A Lovász matrix for seven Pauli strings on five qubits

Each site has a spin ½ with Pauli matrices X, Y, Z, and a string is a product of these. Enclose the lowest eigenvalue E₀ of
  (a) H = −2Z₂X₄ − Z₁Z₂X₅ + 2X₁Y₂X₅ − X₁Z₄X₅ + Z₁X₄Y₅ + Y₁X₄Y₅ + 2X₂X₃Z₄
  (b) H = 2Z₂X₄ − 2Z₁Z₂X₅ − 2X₁Y₂X₅ − 3X₁Z₄X₅ + Z₁X₄Y₅ − 3Y₁X₄Y₅ − 3X₂X₃Z₄

Bounds are rounded outwards (lower ones down, upper ones up). Percentages come from the rounded numbers as printed.

(a) These terms anticommute:
  Z₂X₄ with X₁Y₂X₅, X₁Z₄X₅
  Z₁Z₂X₅ with X₁Z₄X₅, Z₁X₄Y₅, X₂X₃Z₄
  X₁Y₂X₅ with X₂X₃Z₄
  X₁Z₄X₅ with Z₁X₄Y₅, Y₁X₄Y₅
  Z₁X₄Y₅ with Y₁X₄Y₅, X₂X₃Z₄
  Y₁X₄Y₅ with X₂X₃Z₄
On any set of mutually anticommuting strings P, Σ⟨P⟩² ≤ 1, because the operator Σ⟨P⟩P has the mean Σ⟨P⟩² and squares to that same number. These inequalities can be added with weights. The weighted sets
  3 × {Z₂X₄, X₁Y₂X₅}
  1 × {X₁Y₂X₅, X₂X₃Z₄}
  1 × {Z₂X₄, X₁Z₄X₅}
  2 × {Z₁Z₂X₅, Z₁X₄Y₅, X₂X₃Z₄}
  1 × {X₁Z₄X₅, Z₁X₄Y₅, Y₁X₄Y₅}
  1 × {Z₁X₄Y₅, Y₁X₄Y₅, X₂X₃Z₄}
add up to 4⟨Z₂X₄⟩² + 2⟨Z₁Z₂X₅⟩² + 4⟨X₁Y₂X₅⟩² + 2⟨X₁Z₄X₅⟩² + 4⟨Z₁X₄Y₅⟩² + 2⟨Y₁X₄Y₅⟩² + 4⟨X₂X₃Z₄⟩² ≤ 9. By Cauchy–Schwarz, with each squared coupling divided by its coefficient in that sum,
  ⟨H⟩² ≤ 9·(4/4 + 1/2 + 4/4 + 1/2 + 1/4 + 1/2 + 4/4) = 171/4,
so E₀ ≥ −3√19/2 ≥ −6.5384.

The strings X₁Y₂X₅, Z₂X₄, X₁Z₄X₅, Z₁Z₂X₅, X₂X₃Z₄ form an odd cycle in which only neighbours anticommute, so such sets need not be optimal. Write H = Σ hₖPₖ, in the order of H's terms. For a real symmetric N ⪰ 0, the operator Σ NₖₗPₖPₗ is a sum of squares, and the entries of anticommuting pairs drop out of it. With Nₖₗ = −4hₖhₗ for commuting pairs, take N =
  [20, −8, −11, 3, 8, 8, 16]
  [−8, 13, 8, 2, −4, 4, −5]
  [−11, 8, 17, 8, −8, −8, −3]
  [3, 2, 8, 10, −2, −2, 8]
  [8, −4, −8, −2, 5, 4, 4]
  [8, 4, −8, −2, 4, 14, 5]
  [16, −5, −3, 8, 4, 5, 17]
It is positive semidefinite, since
  xᵀNx = (1/5)(8x₁ − 4x₂ − 8x₃ − 2x₄ + 5x₅ + 4x₆ + 4x₇)² + (1/105)(9x₁ + 8x₂ + 21x₃ + 24x₄ − 8x₆ + 17x₇)² + (1/182)(29x₁ − 10x₂ + 26x₄ + 10x₆ + 40x₇)² + (1/1222)(47x₁ − 18x₂ + 18x₆ + 46x₇)² + (1/10434)(−31x₂ + 31x₆ + 74x₇)² + (3/16946)(215x₂ + 229x₆)² + (23/229)x₂².
All cross terms cancel in 4H² + Σ NₖₗPₖPₗ = 4·16 + 96. So H² ≤ 40 and E₀ ≥ −2√10 ≥ −6.3246.

For an upper bound, start from the uniform mixture with Z₁Z₂X₅ = 1, X₁Y₂X₅ = Y₁X₄Y₅ = −1. With c = cos θ and s = sin θ, U = exp(iθG/2) has U†PU = cP + i·sPG if P anticommutes with G. Apply U in turn for
  G = X₁X₂X₄X₅, c₁ = 21/29, s₁ = 20/29
  G = Y₁X₂X₃Y₄Y₅, c₂ = 15/17, s₂ = 8/17
  G = Z₂X₄Z₅, c₃ = 15/17, s₃ = 8/17
  G = Y₁Z₂Z₄, c₄ = 40/41, s₄ = −9/41
Only products of the fixed strings have nonzero means in the starting state, so ⟨Z₂X₄⟩ = s₁c₄ = 800/1189, ⟨Z₁Z₂X₅⟩ = c₂c₃c₄ = 9000/11849, ⟨X₁Y₂X₅⟩ = −c₁c₂ = −315/493, ⟨X₁Z₄X₅⟩ = −c₂c₃s₄ = 2025/11849, ⟨Z₁X₄Y₅⟩ = −c₂s₃ = −120/289, ⟨Y₁X₄Y₅⟩ = −c₂c₃c₄ = −9000/11849, ⟨X₂X₃Z₄⟩ = −s₂c₄ = −320/697. This gives ⟨H⟩ = −2·(800/1189) − 9000/11849 + 2·(−315/493) − 2025/11849 − 120/289 − 9000/11849 + 2·(−320/697) ≤ −5.6470.

Hence −6.3246 ≤ E₀ ≤ −5.6470, a gap of 12% of the trial energy's depth below the spectrum's mean (at 0). Numerically (uncertified) E₀ ≈ −5.8310, so the lower bound has 73% of the slack.

(b) The weighted sets
  3 × {Z₂X₄, X₁Y₂X₅}
  1 × {X₁Y₂X₅, X₂X₃Z₄}
  1 × {Z₂X₄, X₁Z₄X₅}
  4 × {Z₁Z₂X₅, Z₁X₄Y₅, X₂X₃Z₄}
  5 × {X₁Z₄X₅, Z₁X₄Y₅, Y₁X₄Y₅}
  1 × {Z₁X₄Y₅, Y₁X₄Y₅, X₂X₃Z₄}
add up to 4⟨Z₂X₄⟩² + 4⟨Z₁Z₂X₅⟩² + 4⟨X₁Y₂X₅⟩² + 6⟨X₁Z₄X₅⟩² + 10⟨Z₁X₄Y₅⟩² + 6⟨Y₁X₄Y₅⟩² + 6⟨X₂X₃Z₄⟩² ≤ 15. By Cauchy–Schwarz,
  ⟨H⟩² ≤ 15·(4/4 + 4/4 + 4/4 + 9/6 + 1/10 + 9/6 + 9/6) = 114,
so E₀ ≥ −√114 ≥ −10.6771.

With Nₖₗ = −4hₖhₗ for commuting pairs, take N =
  [38, 16, −23, −9, −8, 24, 24]
  [16, 45, −16, 4, −4, −24, 4]
  [−23, −16, 38, −24, 8, −24, 9]
  [−9, 4, −24, 40, −2, 6, −36]
  [−8, −4, 8, −2, 3, −7, −2]
  [24, −24, −24, 6, −7, 56, 6]
  [24, 4, 9, −36, −2, 6, 40]
It is positive semidefinite, since
  xᵀNx = (1/3)(−8x₁ − 4x₂ + 8x₃ − 2x₄ + 3x₅ − 7x₆ − 2x₇)² + (1/150)(50x₁ + 16x₂ − 5x₃ − 43x₄ + 16x₆ + 56x₇)² + (3/550)(−16x₂ + 55x₃ − 67x₄ − 16x₆ + 54x₇)² + (1/5610)(4x₂ + 102x₄ + 4x₆ − 85x₇)² + (1/510)(4x₂ + 4x₆ + 17x₇)² + (1/10557)(621x₂ − 620x₆)² + (73/621)x₆².
All cross terms cancel in 4H² + Σ NₖₗPₖPₗ = 4·40 + 260. So H² ≤ 105 and E₀ ≥ −√105 ≥ −10.2470.

For an upper bound, start from the uniform mixture with Z₂X₄ = −1, Z₁Z₂X₅ = Y₁X₄Y₅ = 1. Apply U in turn for
  G = X₁X₂X₄X₅, c₁ = 21/29, s₁ = −20/29
  G = Y₁X₂X₃Y₄Y₅, c₂ = 12/13, s₂ = 5/13
  G = Z₁Y₄Z₅, c₃ = 12/13, s₃ = −5/13
Then ⟨Z₂X₄⟩ = −c₁c₃ = −252/377, ⟨Z₁Z₂X₅⟩ = ⟨Y₁X₄Y₅⟩ = c₂c₃ = 144/169, ⟨X₁Y₂X₅⟩ = −s₁c₂ = 240/377, ⟨X₁Z₄X₅⟩ = −c₂s₃ = 60/169, ⟨Z₁X₄Y₅⟩ = 0, ⟨X₂X₃Z₄⟩ = s₂c₃ = 60/169. This gives ⟨H⟩ = 2·(−252/377) − 2·(144/169) − 2·(240/377) − 3·(60/169) − 3·(144/169) − 3·(60/169) ≤ −9.0006.

Hence −10.2470 ≤ E₀ ≤ −9.0006, a gap of 14% of the trial energy's depth below the spectrum's mean (at 0). Numerically E₀ ≈ −9.4868, so the lower bound has 61% of the slack.